Two-electron density-matrix bounds for triplet BSi⁺, (6e, 8o)

The bond length is set to 1.91 Å. H is the Coulomb Hamiltonian of 6 electrons in the 8 natural orbitals of a ³A₂ CASSCF/cc-pVDZ solution, with 6 inner orbitals (4 a₁, 1 b₁, 1 b₂) kept full. This finite model is defined by its integrals in double precision, and its lower bounds say nothing about the continuum.

Orbitals (C2v labels; main atomic weights):
1 (a₁): σ; Si 3s 50%, B 2s 31%
2 (a₁): mixed σ; B 2s 40%, Si 3s 32%
3 (b₁), 4 (b₂): π; Si 3p 52%, B 2p 46%
5 (a₁): σ; B 2p 47%, Si 3p 30%
6 (b₁), 7 (b₂): π*; B 2p 51%, Si 3p 47%
8 (a₁): σ*; Si 3p 38%, B 2p 31%

The determinant Φ with occupations |22110000⟩ and unpaired spins up lies at −313.1176 hartree. E is H's lowest triplet eigenvalue, in millihartree (mEh) from there, and −E will be called the correlation energy. How closely does each positivity condition bound E, and what does it forbid?

Energy bounds are rounded outwards (lower ones down, upper ones up). The gaps and percentages that follow come from the printed numbers, and are rounded down where marked ≥.

⟨H⟩ is linear in the one- and two-electron density matrices (the moments), so its minimum under conditions that every state obeys is a lower bound, here certified in interval arithmetic. The minimizing moments are called the optimum. With annihilators a, occupations n = a†a and their total N, ⟨B†B⟩ ≥ 0 for any linear combination B of monomials aa (D), a†a† (Q) or a†a (G). For aaa (T1) or a†aa (T2), the three-electron terms cancel in ⟨B†B + BB†⟩ ≥ 0. With S_z = S = 1, the sum rules are ⟨X(N↑ − 4)⟩ = ⟨X(N↓ − 2)⟩ = ⟨XS₊⟩ = 0 for X = 1 or a†a. They fix 6 ↑↑, 8 ↑↓ and 1 ↓↓ electron pairs, and 6, 24 and 15 hole pairs. The 876 distinct moments fill blocks of these sizes.
operators | A₁ | A₂ | B₁ | B₂
D, Q, ΔS_z = 0 | 24 | 8 | 16 | 16
D, Q, ΔS_z = ±1 | 8 | 4 | 8 | 8
G, ΔS_z = 0 | 48 | 16 | 32 | 32
G, ΔS_z = ±1 | 24 | 8 | 16 | 16
T1, ΔS_z = ±1/2 | 64 | 48 | 56 | 56
T1, ΔS_z = ±3/2 | 12 | 16 | 14 | 14
T2, ΔS_z = ±1/2 | 224 | 144 | 184 | 184
T2, ΔS_z = ±3/2 | 64 | 48 | 56 | 56

H couples Φ by V = 115 mEh to a function with occupations |20112000⟩ that lies Δ = 366 above it, so those two alone reach about Δ/2 − √(V² + Δ²/4) = −33. Full CI (384 ³A₂ functions) gives a state Ψ with the leading weights |22110000⟩ 0.842, |20112000⟩ 0.048, |21011100⟩ 0.022, |21101010⟩ 0.022, |22000110⟩ 0.0090, |11210100⟩ 0.0067 and occupations 1.961, 1.795, 0.967, 0.967, 0.165, 0.061, 0.061, 0.022. Another triplet lies only about 20 mEh higher, so an optimum may resemble a mixture of states more than Ψ. Ψ proves E ≤ −109.042 and is numerically exact, so a lower bound's gap to that is its own slack. Among cheaper upper bounds, CISD (85 functions) gives −98.1, CISDT (227 functions) gives −104.3 and CISDTQ (349 functions) gives −108.881, with excitations counted by orbital occupations.

In the ladder, Pauli caps each spin orbital at one electron. An eigenvalue is the least value of a condition's mean square over B with coefficients of norm 1, and the last column has those below −10⁻⁵ of the next two conditions, at each optimum.
conditions | E ≥ | gap | gap over −E | seconds | eigenvalues
D | −1700 | 1590.958 | 1459% | 0.3 | Q −1.9, G −6.3
D+Pauli | −1193 | 1083.958 | 994% | 0.3 | Q −0.90, G −3.0
DQ | −641 | 531.958 | 488% | 0.3 | G −1.4, T1 −0.44
DG | −138.2 | 29.158 | 27% | 0.4 | Q −0.035, T1 −0.042
DQG | −133.9 | 24.858 | 23% | 0.5 | T1 −0.019, T2 −0.038
DQG+T1 | −126.04 | 16.998 | 16% | 0.9 | T2 −0.016
DQG+T2 | −110.777 | 1.735 | 1.6% | 6.0 | T1 −0.00037
DQG+T1+T2 | −110.775 | 1.733 | 1.6% | 6.8 | –

D alone lets orbital 1 [σ] hold 2.66 electrons, and Pauli closes 32% of the D gap.

The D+Pauli optimum violates Q, for example on orbitals 1 [σ] and 2 [mixed σ]. Take B₁ = a†₂↑a†₂↓ and B₂ = a†₁↑a†₁↓.
rounded mean of | Ψ | D+Pauli
B₁†B₁ = (1−n₂↑)(1−n₂↓) = 1 − n₂↑ − n₂↓ + n₂↑n₂↓ | 0.066 | 0.192
B₂†B₂ = (1−n₁↑)(1−n₁↓) = 1 − n₁↑ − n₁↓ + n₁↑n₁↓ | 0.005 | 0.174
B₁†B₂ = a₂↓a₂↑a†₁↑a†₁↓ = a†₁↑a†₁↓a₂↓a₂↑ | 0.012 | −1.011
In the last column the cross term's size exceeds the Cauchy–Schwarz limit √(0.192×0.174) = 0.183. For B = B₁ + B₂, ⟨B†B⟩ = 0.192 + 0.174 − 2×1.011 = −1.656, against 0.095 in Ψ. In all, Q closes 51% of the D+Pauli gap. Imposing this 2×2 block alone gives E ≥ −1136, or 10% of the gain from Q. All of Q on these 2 orbitals gives E ≥ −1087, or 19% of that gain.

The DQ optimum violates G, for example on orbitals 3, 4 [π] and 6, 7 [π*]. Take B₁ = a†₄↑a₃↑ and B₂ = a†₆↑a₇↑.
rounded mean of | Ψ | DQ
B₁†B₁ = n₃↑(1−n₄↑) = n₃↑ − n₃↑n₄↑ | 0.029 | 0.316
B₂†B₂ = (1−n₆↑)n₇↑ = n₇↑ − n₆↑n₇↑ | 0.035 | 0.275
B₁†B₂ = a†₃↑a₄↑a†₆↑a₇↑ = a†₃↑a†₆↑a₇↑a₄↑ | 0.000 | 0.675
In the last column the cross term's size exceeds the Cauchy–Schwarz limit √(0.316×0.275) = 0.295. For B = B₁ − B₂, ⟨B†B⟩ = 0.316 + 0.275 − 2×0.675 = −0.759, against 0.064 in Ψ. In all, G closes 95% of the DQ gap. Imposing this 2×2 block alone gives E ≥ −637, or 0.8% of the gain from G. All of G on these 4 orbitals gives E ≥ −602, or 7.7% of that gain.

The DG optimum violates Q, for example on orbitals 3, 4 [π] and 6, 7 [π*]. Take B₁ = a†₆↑a†₇↑ and B₂ = a†₃↑a†₄↑.
rounded mean of | Ψ | DG
B₁†B₁ = (1−n₆↑)(1−n₇↑) = 1 − n₆↑ − n₇↑ + n₆↑n₇↑ | 0.916 | 0.928
B₂†B₂ = (1−n₃↑)(1−n₄↑) = 1 − n₃↑ − n₄↑ + n₃↑n₄↑ | 0.013 | 0.002
B₁†B₂ = a₇↑a₆↑a†₃↑a†₄↑ = a†₃↑a†₄↑a₇↑a₆↑ | −0.099 | −0.103
In the last column the cross term's size exceeds the Cauchy–Schwarz limit √(0.928×0.002) = 0.043. For B = B₁ + 6B₂, ⟨B†B⟩ = 0.928 + 36×0.002 − 12×0.103 = −0.236, against 0.196 in Ψ. In all, Q closes 15% of the DG gap. Imposing this 2×2 block alone gains next to nothing. All of Q on these 4 orbitals gains next to nothing.

The DQG optimum violates T1, for example on orbitals 1 [σ], 4 [π] and 7 [π*]. For B = a₇↑a₄↑a₁↓ (braces are anticommutators), {B†, B} = n₁↓n₄↑n₇↑ + (1−n₁↓)(1−n₄↑)(1−n₇↑) = 1 − n₁↓ − n₄↑ − n₇↑ + n₁↓n₄↑ + n₁↓n₇↑ + n₄↑n₇↑ has the mean 0.009 in Ψ, but −0.012 in that optimum. In all, T1 closes 32% of the DQG gap. Imposing this inequality alone gains next to nothing. All of T1 on these 3 orbitals gains next to nothing.

The DQG optimum violates T2, for example on orbitals 1 [σ], 2 [mixed σ] and 5 [σ]. For B = a†₁↓a₅↑a₂↑, {B†, B} = (1−n₁↓)n₂↑n₅↑ + n₁↓(1−n₂↑)(1−n₅↑) = n₁↓ − n₁↓n₂↑ − n₁↓n₅↑ + n₂↑n₅↑ has the mean 0.016 in Ψ, but −0.016 in that optimum. In all, T2 closes 93% of the DQG gap. Imposing this inequality alone gives E ≥ −133.7, or 0.9% of the gain from T2. All of T2 on these 3 orbitals gives E ≥ −132.9, or 4.3% of that gain.

The DQG+T1 optimum violates T2, for example on orbitals 3, 4 [π] and 6, 7 [π*]. Take B₁ = a†₇↓a₆↓a₄↑, B₂ = a†₄↓a₄↑a₃↓ and B₃ = a†₆↑a₇↑a₄↑.
rounded mean of | Ψ | DQG+T1
{B₁†, B₁} = n₄↑n₆↓(1−n₇↓) + (1−n₄↑)(1−n₆↓)n₇↓ = n₇↓ + n₄↑n₆↓ − n₄↑n₇↓ − n₆↓n₇↓ | 0.0174 | 0.0271
{B₂†, B₂} = n₃↓n₄↑(1−n₄↓) + (1−n₃↓)(1−n₄↑)n₄↓ | 0.0102 | 0.0203
{B₃†, B₃} = n₄↑(1−n₆↑)n₇↑ + (1−n₄↑)n₆↑(1−n₇↑) | 0.0137 | 0.0108
{B₁†, B₂} = −[n₄↑ + (1−n₄↑)]a†₄↓a†₆↓a₇↓a₃↓ = −a†₄↓a†₆↓a₇↓a₃↓ | 0.0000 | 0.0024
{B₁†, B₃} = [n₄↑ + (1−n₄↑)]a†₆↑a†₆↓a₇↓a₇↑ = a†₆↑a†₆↓a₇↓a₇↑ | 0.0065 | 0.0110
{B₂†, B₃} = −[n₄↑ + (1−n₄↑)]a†₃↓a†₆↑a₇↑a₄↓ = −a†₃↓a†₆↑a₇↑a₄↓ | −0.0068 | −0.0144
For B = B₁ − B₂ − 2B₃, the last column gives ⟨B†B + BB†⟩ = 0.0271 + 0.0203 + 4×0.0108 − 2×0.0024 − 4×0.0110 − 4×0.0144 = −0.0158, against 0.0292 in Ψ. In all, T2 closes 90% of the DQG+T1 gap. Imposing this 3×3 block alone gives E ≥ −126.01, or 0.2% of the gain from T2. All of T2 on these 4 orbitals gives E ≥ −125.44, or 3.9% of that gain.

The optima's moments, here and above, are uncertified. In this selection, n with no arrow counts both spins, and S is an orbital's spin.
rounded mean of | Ψ | DQG+T1+T2 | DQG+T1 | DQG | DQ
n₁ | 1.961 | 1.956 | 1.937 | 1.927 | 1.320
n₂ | 1.795 | 1.785 | 1.749 | 1.747 | 1.081
n₃, n₄ | 0.967 | 0.959 | 0.892 | 0.878 | 0.783
n₅ | 0.165 | 0.185 | 0.356 | 0.390 | 0.672
n₆, n₇ | 0.061 | 0.065 | 0.071 | 0.071 | 0.510
n₈ | 0.022 | 0.025 | 0.033 | 0.038 | 0.341
a†₅↑a†₅↓a₂↓a₂↑ | −0.208 | −0.206 | −0.186 | −0.199 | 0.082
a†₆↑a†₆↓a₂↓a₂↑ | −0.070 | −0.070 | −0.081 | −0.083 | −0.209
a†₈↑a†₈↓a₁↓a₁↑ | −0.037 | −0.039 | −0.059 | −0.073 | 0.048
S₃·S₄ | 0.229 | 0.225 | 0.180 | 0.164 | 0.072
S₂·S₅ | −0.020 | −0.017 | −0.006 | −0.006 | −0.042

So −110.775 ≤ E ≤ −109.042. CISD provably holds at least 98.1/133.9 ≥ 73.2% of the correlation energy by DQG, and 98.1/110.775 ≥ 88.5% by DQG+T1+T2.